Stretching zero-point energy of K₂O

Consider the 2 bonds of K₂O, leaving out all other motion: 1 and 2 are K–O (2.259 Å, a = 1.3 Å⁻¹). With Δrᵢ a bond's extension and aᵢ its Morse parameter, let xᵢ = aᵢΔrᵢ ∈ ℝ, pᵢ = −i∂/∂xᵢ and yᵢ = 1 − exp(−xᵢ). Wilson's kinetic matrix and B3LYP/def2-TZVPP force constants, rounded and without couplings under 0.4%, give symmetric matrices g and f. In cm⁻¹, H = p·gp + y·fy, with

p·gp = 2.512(p₁² + p₂²) − 3.562p₁p₂,
y·fy = 18230(y₁² + y₂²) + 2361y₁y₂.

Bound its lowest eigenvalue E. All claims are about this model, not about experiment.

Bounds, including any figure marked "at least" or "at most", are rounded outwards (lower ones down, upper ones up); within lower bounds, ε and d·η/2 are rounded up, and the bonds' energies down, while the full N is shrunk slightly. The percentages below come from the printed numbers.

Uncoupled, each bond would be a Morse oscillator with energy √(gᵢᵢfᵢᵢ) − gᵢᵢ/4, in all 2·213.367 = 426.734. Since |2gᵢⱼpᵢpⱼ| ≤ ε(gᵢᵢpᵢ² + gⱼⱼpⱼ²) for ε = |gᵢⱼ|/√(gᵢᵢgⱼⱼ), and likewise for f, paying for the cross terms leaves the shares (0.291, 0.291) of the gᵢᵢ and (0.935, 0.935) of the fᵢᵢ. So E ≥ 2·111.44 = 222.88, and with one quantum in bond 1 the next level is at least 444.66.

Completing a square with any vector field F(x) gives p·gp ≥ div F − F·g⁻¹F. Take F = N(y − η) for a matrix N with diagonal d, so that div F = Σdᵢ(1 − yᵢ), and put η = f⁻¹d/2. What remains is a quadratic form, and

E ≥ tr N − d·η/2 whenever f − Nᵀg⁻¹N ⪰ 0.

For N = diag(119.1, 119.1) that matrix has the pivots 6880, 11.7, and E ≥ 238.2 − 0.37. The choice N = √(gf) makes the matrix vanish. Its trace is half the sum of the harmonic frequencies 238.2, 541.1, which before their rounding is at least 389.660. It has d = (194.83, 194.83) and η = (0.00502, 0.00502), whose unrounded values give d·η/2 ≤ 0.978. A rounded version that passes the test exactly is N = [194.82, −75.71; −75.71, 194.82], which gives 388.66.

From above, take the product of exp(−bᵢ(1 − mᵢ)xᵢ + bᵢyᵢ), with b = (85.19, 85.19) and means ⟨y⟩ = m = (0.00551, 0.00551). Its energy is 212.82 (kinetic) + 212.81 (variances) + 1.18 (m·fm). Ritz's method multiplies it by polynomials in y. Each distance below is to the best opposite bound, 388.765 or 388.778, relative to the anharmonic correction 0.978.

method | bound | distance | time
N diagonal | ≥ 237.83 | 15400% | 20 ms
N full (4 entries) | ≥ 388.682 | 9.8% | 2 ms
degree 0 (1 function) | ≤ 426.9 | 3900% | 10 ms
degree 2 (6 functions) | ≤ 393.2 | 453% | 10 ms
degree 4 (15 functions) | ≤ 389.38 | 63% | 10 ms
degree 6 (28 functions) | ≤ 388.88 | 12% | 10 ms
degree 8 (45 functions) | ≤ 388.792 | 2.8% | 10 ms
degree 12 (91 functions) | ≤ 388.778 | 1.3% | 20 ms

Temple's inequality, with the variance 0.6508 at degree 12 and the next level's bound 444.66, gives E ≥ 388.765. That beats the full N. So 388.765 ≤ E ≤ 388.778 for K₂O, and the uncoupled value is too high by at least 37.

Relative to the diagonal, bonds 1 and 2 are coupled by −0.709 in g and 0.065 in f, and their y's have correlation −0.441 in the Ritz state. Ignoring it costs at most 160 from below (N diagonal) and at most 39 from above (a product).

Gaps and ratios use the printed bounds unless stated. Intermediate decimals and uncertified values are each rounded from full precision. The final lower bound is from Temple's inequality. The rounded N that is printed proves less.